Barta's bound for the XXZ model on a sawtooth chain of 5 triangles

For 11 spins 1/2, H = Σ (−SᵢˣSⱼˣ − SᵢʸSⱼʸ + 0.5 SᵢᶻSⱼᶻ) over 15 bonds: 1–2, 1–3, 2–3, 3–4, 3–5, 4–5, 5–6, 5–7, 6–7, 7–8, 7–9, 8–9, 9–10, 9–11, 10–11. Bound the lowest energy E with total Sᶻ = 1/2, and the step from E to the lowest energy with Sᶻ = 3/2.

Bounds are rounded outwards (lower ones down, upper ones up) unless marked “about”, and the stars' minima are rounded down. Errors and the step's range come from the printed bounds.

Every exchange element is −1/2, though the graph has odd loops, so E ≥ min Hψ/ψ for any ψ > 0 on the 462 configurations with 5 spins down. If a counts antiparallel bonds, ψ = 1 has Hψ/ψ = 1.875 − 0.75a. As a is at most 10 and averages 15×2×5×6/(11×10) = 90/11, −5.625 ≤ E ≤ −4.261.

Take ψ = tᵃ with t = 1. Exchanging an antiparallel bond's spins adds −½t^(the change in a) to the diagonal energy. The worst configuration at each a:
a | configurations | down spins of the worst | Hψ/ψ
10 | 171 | {1,2,4,5,9} | −0.625 − ½(2 + 7t⁻² + t⁻⁴) ≥ −5.625
8 | 185 | {1,2,4,5,7} | −0.125 − ½(t² + 2 + 5t⁻²) ≥ −4.125
6 | 85 | {1,2,4,5,6} | 0.375 − ½(2t² + 4t⁻²) ≥ −2.625
4 | 19 | {1,2,3,4,6} | 0.875 − ½(2t² + 1 + t⁻²) ≥ −1.125
2 | 2 | {1…5} | 1.375 − ½(t⁴ + t²) ≥ 0.375
So E ≥ −5.625. No other t does better.

For comparison, a star of d bonds with Sᶻ = m has its lowest level at −Δ/4 − ½√((d+1)²/4 + (Δ² − 1)m²) if |m| ≤ (d − 1)/2, where Δ = 0.5 is the zz coupling. Its polarized states, at Δd/4, lie higher. H is half the sum of the stars of 2 and 4 bonds around every site, with the minima −0.125 − ½√(1.5² − 0.75×0.5²) and −0.125 − ½√(2.5² − 0.75×0.5²), so E ≥ ½(−7×0.844 − 4×1.357) = −5.668.

The eigenvector certifies −5.03043 ≤ E ≤ −5.03042. Barta's and Rayleigh's bounds, each optimized, with parameters counted after symmetry and errors relative to that upper end:
  tᵃ (1 parameter): −5.625 (12%) and −4.894 (2.7%)
  a factor per bond and site (11 parameters): −5.186 (3.1%) and −4.977 (1.1%)
  + pairs at distance 2 (17 parameters): −5.077 (0.93%) and −5.0293 (0.022%)
  + all pairs (20 parameters): −5.070 (0.79%) and −5.02946 (0.019%)
Rayleigh's best t is about 1.419, and at its unrounded value Barta's bound is about −6.7.

With 4 spins down, such functions give [−4.704, −4.64841]. So by them alone the step lies between −4.704 + 5.02946 = 0.32546 and −4.64841 + 5.07 = 0.42159. That sector's eigenvector certifies [−4.64894, −4.64893], and the two eigenvectors narrow the difference to [0.38148, 0.3815].